Bounds on the magnetization curve of the spin-1 Heisenberg antiferromagnet on the pendant-spin prismatic pentagonal lattice, J = (1, 1/2, 1/2, 1/2, 1)

Spins 1 sit on the infinite prismatic pentagonal lattice with one extra site hanging from every site. Its 2D cell has six sites (A, B1, B2, C1, C2, D), and B2(−1,0) is B2 shifted by (−1,0) cells. Each cell's eight bonds form five symmetry classes:
class 1, J₁ = 1: B1–B2, B1–B2(−1,0) (making chains)
class 2, J₂ = 1/2: A–B1, A–B2(0,−1) (making three-site paths)
class 3, J₃ = 1/2: A–A(1,0) (making chains)
class 4, J₄ = 1/2: B1–C1, B2–C2 (to the pendant sites, making dimers)
class 5, J₅ = 1: A–D (to the pendant sites, making dimers)
H = Σ J Sᵢ·Sⱼ − h Σ Sᶻᵢ counts each bond once, with ħ = 1. Bound the ground-state energy per site e at every h ≥ 0, and the field h* at which all spins become polarized.

Decimal bounds and ranges are rounded outwards (lower ends down, upper ends up). Gaps come from the rounded bounds.

Let c₁, c₂, c₃, c₄, c₅ be the mean of ⟨S·S⟩ over each class, and m that of ⟨Sᶻ⟩, which by site letter is m = (1/6)m(A) + (1/3)m(B) + (1/3)m(C) + (1/6)m(D). Then e = (1/3)c₁ + (1/6)c₂ + (1/12)c₃ + (1/6)c₄ + (1/6)c₅ − hm. A piece with total spin T has Tᶻ ≤ T, so any rising line under its levels, plotted against T, is an operator inequality in Tᶻ. Averaged over the piece's symmetry copies, it holds for these means in any state. S₁, S₂, … are a piece's spins as listed, and a sum of spins shares its letter with its quantum number.

The bond B1–B2 has levels −2, −1, 1 at T = 0, 1, 2, so c₁ ≥ max[−2, 2m(B) − 2, 4m(B) − 3].
The bond A–B1 likewise gives c₂ ≥ max[−2, m(A) + m(B) − 2, 2m(A) + 2m(B) − 3].
The bond A–A(1,0) likewise gives c₃ ≥ max[−2, 2m(A) − 2, 4m(A) − 3].
The bond B1–C1 likewise gives c₄ ≥ max[−2, m(B) + m(C) − 2, 2m(B) + 2m(C) − 3].
The bond A–D likewise gives c₅ ≥ max[−2, m(A) + m(D) − 2, 2m(A) + 2m(D) − 3].
(a) On the three-arm star {B1, A, B2, B2(−1,0)}, K = S₂+S₃+S₄ and T = S₁+K give S₁·K = (1/2)T(T+1) − (1/2)K(K+1) − 1. Its lowest level for each T is −2, −3, −4, −1, 3 at T = 0, 1, 2, 3, 4, and Tᶻ averages to m(A) + 3m(B). So
  2c₁ + c₂ ≥ max[−4, 3m(A) + 9m(B) − 10, 4m(A) + 12m(B) − 13].
(b) The three-arm star {A, D, A(1,0), A(−1,0)} has the levels of (a), and Tᶻ averages to 3m(A) + m(D). So
  2c₃ + c₅ ≥ max[−4, 9m(A) + 3m(D) − 10, 12m(A) + 4m(D) − 13].
(c) On the four-arm star {A, B1, A(1,0), A(−1,0), B2(0,−1)}, K = S₂+S₃+S₄+S₅ and T = S₁+K give S₁·K = (1/2)T(T+1) − (1/2)K(K+1) − 1. Its lowest level for each T is −2, −3, −4, −5, −1, 4 at T = 0, 1, 2, 3, 4, 5, and Tᶻ averages to 3m(A) + 2m(B). So
  2c₂ + 2c₃ ≥ max[−5, 12m(A) + 8m(B) − 17, 15m(A) + 10m(B) − 21].

Minimizing e under these, with c₁ ≤ 1, c₂ ≤ 1, c₃ ≤ 1, c₄ ≤ 1, c₅ ≤ 1, |m(A)| ≤ 1, |m(B)| ≤ 1, |m(C)| ≤ 1 and |m(D)| ≤ 1, gives a broken line:
h | optimal c₁, c₂, c₃, c₄, c₅ | optimal m(A), m(B), m(C), m(D) | e ≥
0 to 1/2 | −5/4, −3/2, −1, −2, −2 | 1/2, 0, 0, −1/2 | −17/12
1/2 to 3/4 | −5/4, −3/2, −1, −1, −2 | 1/8, 3/8, 5/8, −1/8 | −5/4 − (1/3)h
3/4 to 1 | −3/2, −1, −3/2, −1, −1 | 1/4, 1/4, 3/4, 3/4 | −9/8 − (1/2)h
1 to 2 | −3/2, −1, −3/2, −1/2, −1 | 1/4, 1/4, 1, 3/4 | −25/24 − (7/12)h
2 to 17/5 | −19/14, −9/7, −17/14, −5/14, −3/14 | 11/28, 9/28, 1, 1 | −145/168 − (113/168)h
17/5 to 4 | −1, −7/6, −4/3, 0, −1/3 | 1/3, 1/2, 1, 1 | −25/36 − (13/18)h
4 to 6 | −1, −1, −1, 0, 0 | 1/2, 1/2, 1, 1 | −7/12 − (3/4)h
above 6 | 1, 1, 1, 1, 1 | 1, 1, 1, 1 | 11/12 − h
As e is concave in h, and its slope is at least −1, only the corners need proof, each by a positive combination of the inequalities. For example:
  h = 0: e = (1/6)c₄ + (1/8)c₅ + (1/6)(2c₁ + c₂) + (1/24)(2c₃ + c₅) ≥ −1/3 − 1/4 − 2/3 − 1/6 = −17/12
  h = 2: e = (1/3)(−m(C)) + (1/6)(c₁ − 2m(B)) + (1/6)(c₄ − 2m(B) − 2m(C)) + (1/6)(c₅ − 2m(A) − 2m(D)) + (1/12)(2c₁ + c₂) + (1/12)(c₂ + c₃) ≥ −1/3 − 1/3 − 1/2 − 1/2 − 1/3 − 5/24 = −53/24
  h = 6: e = (5/3)(−m(C)) + (2/3)(−m(D)) + (1/3)(c₁ − 4m(B)) + (1/6)(c₂ − 2m(A) − 2m(B)) + (1/12)(c₃ − 4m(A)) + (1/6)(c₄ − 2m(B) − 2m(C)) + (1/6)(c₅ − 2m(A) − 2m(D)) ≥ −5/3 − 2/3 − 1 − 1/2 − 1/4 − 1/2 − 1/2 = −61/12

Trial states give upper bounds. In the cone state the spins have azimuth 0° at A, 180° at B1, 0° at B2, 0° at C1, 180° at C2, 180° at D, advancing by 0° and 180° per cell along the axes, and one polar angle θ. So e ≤ −(3/4) sin²θ + (11/12) cos²θ − h cos θ, which is least at cos θ = (3/10)h, up to 1.
State 1 has B1 down and the rest up: c₁ = −1, c₂ = 0, c₃ = 1, c₄ = 0, c₅ = 1 and m = 2/3, so e ≤ −1/12 − (2/3)h.
State 2 has all spins up: c₁ = 1, c₂ = 1, c₃ = 1, c₄ = 1, c₅ = 1 and m = 1, so e ≤ 11/12 − h.

The pieces are added one at a time below. Gaps are relative to 0.750, the size of the trial energy at h = 0. The last column is what the inequalities allow once e is at most the trial energy, before that is rounded.
h | e ≥ from bonds | with (a) | with (b) | with (c) | e ≤ | gap | m over its saturated value
0 | −1.834 | −1.500 | −1.417 | −1.417 | −0.750 (cone) | 89% | ≤ 0.71
1 | −2.000 | −1.667 | −1.625 | −1.625 | −0.900 (cone) | 97% | ≤ 0.84
2 | −2.500 | −2.300 | −2.262 | −2.209 | −1.416 (state 1) | 106% | ≤ 0.92
3 | −3.000 | −2.934 | −2.912 | −2.881 | −2.100 (cone) | 104% | 0.27 to 1.00
4 | −3.584 | −3.584 | −3.584 | −3.584 | −3.083 (state 2) | 67% | 0.48 to 1.00
5 | −4.334 | −4.334 | −4.334 | −4.334 | −4.083 (state 2) | 33% | 0.62 to 1.00

Above h = 6 the lower bound equals the polarized state's energy, so h* ≤ 6. The cone is lower than that state up to h = 10/3. Small tilts εu, with u = −3, 9, −9, −1, 1, 1 on A, B1, B2, C1, C2, D and reversed with each step along the second axis, do better. As Σ(uᵢ − uⱼ)² is 648, 288, 0, 200 and 16 by class, they change a cell's energy by ε²/2 times hΣSᵢuᵢ² − ΣJSᵢSⱼ(uᵢ − uⱼ)² = 174h − 908, which is negative for h < 454/87. So 5.218 ≤ h* ≤ 6.000.